Weighted cluster bounds for the mass-imbalanced Hubbard model on the hexagonal close-packed lattice at n = 1

Spin-½ electrons move on an infinite three-dimensional lattice with sites A and B in each cell. Each cell's bonds, with the far end's cell offset in brackets, are of two types:
  α: A–B, B–A(1,0,0), B–A(0,1,0), B–A(0,0,1), B–A(1,0,1), B–A(0,1,1)
  β: A–A(1,0,0), B–B(1,0,0), A–A(0,1,0), B–B(0,1,0), A–A(1,−1,0), B–B(1,−1,0)
Each site has twelve bonds.

  H = Σ_bonds [−t↑ T↑_ij − t↓ T↓_ij] + Σ_sites U d_i,

with T↑_ij = c†_i↑ c_j↑ + h.c., T↓_ij = c†_i↓ c_j↓ + h.c., n_i = n_i↑ + n_i↓ and d_i = n_i↑ n_i↓. Here t↑ = 1, t↓ = 0.2 and U = 8. There is n = 1 electron per site, with any magnetization, and e is the ground-state energy per site. How well do clusters of 2 to 8 sites bound e from below?

Bounds are rounded outwards (lower ones down, upper ones up), and levels are rounded down unless marked “about”. Unless stated otherwise, gaps and percentages come from the printed numbers.

Single bonds. Sharing each site's terms equally among its bonds writes H − μ Σ n_i, with μ = 2, as a sum of two-site operators h.
  α, 6 per cell: h = −T↑_12 − 0.2 T↓_12 + (2/3)(d_1 + d_2) − (1/6)(n_1 + n_2). With N = 0 to 4 electrons the lowest levels are 0, −7/6, −(1/15)√349 ≥ −1.2455, −5/6 and 2/3.
  β, 6 per cell: the same h as α.
A cell has ⟨Σ n_i⟩ = 2, so e ≥ [6 × (−1.2455) + 6 × (−1.2455) + 2 × 2]/2 = −5.4730.

Upper bounds come from trial states. Uncorrelated sites, filled at random so as to minimize just the on-site terms, have energy 0. A Hartree–Fock state in a doubled cell (local spins up to 0.46, a net spin of 0.06 per site, densities that differ by up to 0.13 on equivalent sites) gives e ≤ −0.4276. Separate rods holding 5/9 of the bonds, in matrix-product states of bond dimension 50, give e ≤ −0.2771. A gap is the distance from a lower bound to −0.4276, relative to the energy 0.4276 gained over the uncorrelated sites.

Anderson's clusters. Averaging a ground state over the lattice's symmetries keeps its energy and gives equivalent terms equal means. All sites are equivalent. So if a cluster operator h has the same total coefficient, for each type of term, as one cell of H − μ Σ n_i, then 2e − 2μ = ⟨h⟩, which is at least the lowest level λ of h over all sectors of particle number and Sᶻ. Each bound has its own best μ, and a cluster's means refer to a mixture of the lowest states of h with the right density. The table gives the lower bound on e when each total is shared equally, and when the shares are optimized. Sites are named by position, so B100 is site B of cell (1,0,0).
row | sites | shape | bonds | largest sector | equal weights | optimized | gap | seconds
(a) | A000 B000 A010 | triangle | 2α 1β | 9 | −3.3183 | −3.0126 | 605% | 0.1
(b) | A000 B000 A010 A100 | complete graph | 3α 3β | 36 | −1.9170 | −1.9170 | 348% | 0.1
(c) | B000 A001 B001 A011 A101 | seven triangles | 6α 3β | 100 | −1.7742 | −1.5304 | 258% | 0.2
(d) | B000 A010 B010 A100 B100 A110 | eight triangles | 6α 6β | 400 | −1.3627 | −1.3627 | 219% | 0.3
(e) | A011 B100 A101 B101 A111 A201 | eight triangles | 6α 5β | 400 | −1.5585 | −1.2962 | 203% | 1
(f) | A000 B000 A010 B010 A100 B100 A110 | eleven triangles | 7α 8β | 1225 | −1.2959 | −1.2131 | 184% | 4
(g) | A021 B110 A111 B111 A121 A201 A211 | nine triangles | 6α 7β | 1225 | −1.5374 | −1.2235 | 186% | 4
(h) | A000 B000 A010 B010 A100 B100 A110 B110 | 14 triangles | 8α 10β | 4900 | −1.2606 | −1.1591 | 171% | 11
(i) | A010 B010 A020 A100 B100 A110 B110 A200 | 13 triangles | 7α 10β | 4900 | −1.4022 | −1.1394 | 166% | 25
With equal weights (g) and (i) each lose to some smaller cluster. Optimized, (f) with 7 sites beats every equal-weight row. At equal size, optimized (e) beats (d) and (i) beats (h) despite having fewer bonds.

Number the sites as listed, from 1. Row (a) has bonds α 12 23, β 13. Its optimized weights, at μ = 5, round to
  h = −1.2(T↓_12 + T↓_23)/2 − 1.2 T↓_13 − 6(T↑_12 + T↑_23)/2 − 6 T↑_13 + 16.53(d_1 + d_3)/2 − 0.53 d_2 − 9.89(n_1 + n_3)/2 − 0.11 n_2.
With 0, 1, 2, … electrons the lowest levels are about 0.00, −12.41, −16.025, −16.025, −16.024, −13.32, −4.00. The proved minimum gives e ≥ [−16.0255 + 5 × 2]/2 ≥ −3.0128. A separate certificate, not shown, has less rounded coefficients, and its own minimum over all particle numbers gives −3.0126.

Row (c) has bonds α 12 14 15 23 34 35, β 24 25 45. Its optimized weights, at μ = 3.43, round to
  h = −1.2(T↓_12 + T↓_14 + T↓_15 + T↓_23 + T↓_34 + T↓_35)/6 − 1.2(T↓_24 + T↓_25 + T↓_45)/3 − 6(T↑_12 + T↑_14 + T↑_15 + T↑_23 + T↑_34 + T↑_35)/6 − 6(T↑_24 + T↑_25 + T↑_45)/3 + 0.74(d_1 + d_3)/2 + 15.26(d_2 + d_4 + d_5)/3 − 0.48(n_1 + n_3)/2 − 6.38(n_2 + n_4 + n_5)/3.
The levels are about 0.00, −7.01, −9.07, −9.65, −9.877, −9.921, −9.911, −9.70, −7.64, −2.68, 2.28. The proved minimum gives e ≥ [−9.9212 + 3.43 × 2]/2 = −1.5306. A separate certificate with less rounded coefficients gives −1.5304.

Row (e) has bonds α 23 25 26 34 45 46, β 13 15 35 36 56. Its optimized weights, at μ = 3.2, round to
  h = −0.83(T↓_23 + T↓_25 + T↓_34 + T↓_45)/4 − 0.37(T↓_26 + T↓_46)/2 − 0.07(T↓_13 + T↓_15)/2 − 0.43 T↓_35 − 0.7(T↓_36 + T↓_56)/2 − 5.29(T↑_23 + T↑_25 + T↑_34 + T↑_45)/4 − 0.71(T↑_26 + T↑_46)/2 − 2.24(T↑_13 + T↑_15)/2 − 0.88 T↑_35 − 2.88(T↑_36 + T↑_56)/2 + 0.01 d_1 + 1.48(d_2 + d_4)/2 + 12.44(d_3 + d_5)/2 + 2.07 d_6 − 0.01 n_1 − 0.88(n_2 + n_4)/2 − 4.59(n_3 + n_5)/2 − 0.92 n_6.
The levels are about 0.00, −5.92, −7.92, −8.43, −8.83, −8.988, −8.996, −8.999, −8.85, −8.50, −7.16, −2.36, 3.20. The proved minimum gives e ≥ [−8.9993 + 3.2 × 2]/2 ≥ −1.2997. A separate certificate with less rounded coefficients gives −1.2962.

Row (g) has bonds α 23 25 27 34 45 47, β 13 15 35 36 37 57 67. In its certificate, at μ = 3.32, h is the sum over rows of the coefficient times the average of the operators.
operators | equal share | mean at equal shares (uncertified) | optimized coefficient, rounded
T↑_ij on α bonds, total −6:
  T↑_23, T↑_34 | 1/3 | 0.29 | −2.82
  T↑_25, T↑_27, T↑_45, T↑_47 | 2/3 | 0.38 | −3.18
T↓_ij on α bonds, total −1.2:
  T↓_23, T↓_34 | 1/3 | 0.19 | −0.41
  T↓_25, T↓_27, T↓_45, T↓_47 | 2/3 | 0.25 | −0.79
T↑_ij on β bonds, total −6:
  T↑_13, T↑_36 | 2/7 | 0.35 | −1.49
  T↑_15, T↑_67 | 2/7 | 0.37 | −1.07
  T↑_35, T↑_37 | 2/7 | 0.31 | −2.24
  T↑_57 | 1/7 | 0.23 | −1.2
T↓_ij on β bonds, total −1.2:
  T↓_13, T↓_36 | 2/7 | 0.22 | −0.02
  T↓_15, T↓_67 | 2/7 | 0.23 | −0.01
  T↓_35, T↓_37 | 2/7 | −0.08 | −0.79
  T↓_57 | 1/7 | −0.05 | −0.38
d_i, total 16:
  d_1, d_6 | 2/7 | 0.02 | 0.05
  d_2, d_4 | 2/7 | 0.03 | 1.46
  d_3 | 1/7 | 0.17 | 6.83
  d_5, d_7 | 2/7 | 0.17 | 7.66
n_i, total −6.64:
  n_1, n_6 | 2/7 | 0.93 | −0.03
  n_2, n_4 | 2/7 | 0.87 | −0.98
  n_3 | 1/7 | 1.14 | −2.64
  n_5, n_7 | 2/7 | 1.13 | −2.99
The levels are about 0.00, −5.71, −7.70, −8.30, −8.76, −9.00, −9.085, −9.090, −9.091, −9.070, −8.97, −8.68, −6.27, −2.65, 2.72. The proved minimum gives e ≥ [−9.0909 + 3.32 × 2]/2 ≥ −1.2255. A separate certificate with less rounded coefficients gives −1.2235. Equal weights let ⟨T↓_15⟩ exceed ⟨T↓_35⟩ by 0.31, and the optimum brings both to about 0.13.

Reweighting (g) gains 0.3139, or 28% of its gap at equal weights. By the unrounded bounds of separate runs, reweighting only d_i gives 43% of that gain, only n_i gives 30%, only T↓_ij gives 19% and only T↑_ij gives 13%. Reweighting all but d_i gives 47%, all but n_i gives 66%, all but T↓_ij gives 75% and all but T↑_ij gives 79%.

The gap 0.7959 of (g) splits among the terms of H by the difference of their uncertified means:
term | coefficient per site | mean in the bound | in the best trial state | part of the gap
T↑_ij on α bonds | −3 | 0.33359 | 0.12661 | 0.6209
T↓_ij on α bonds | −0.6 | 0.16513 | 0.04595 | 0.0715
T↑_ij on β bonds | −3 | 0.27260 | 0.11473 | 0.4736
T↓_ij on β bonds | −0.6 | 0.12988 | 0.02207 | 0.0647
d_i | 8 | 0.09652 | 0.04215 | −0.4350
These approximate parts add up to 0.7957.

Result: −1.1394 ≤ e ≤ −0.4276, a gap of 166%. The lower bound comes from row (i), by a separate certificate that is not shown.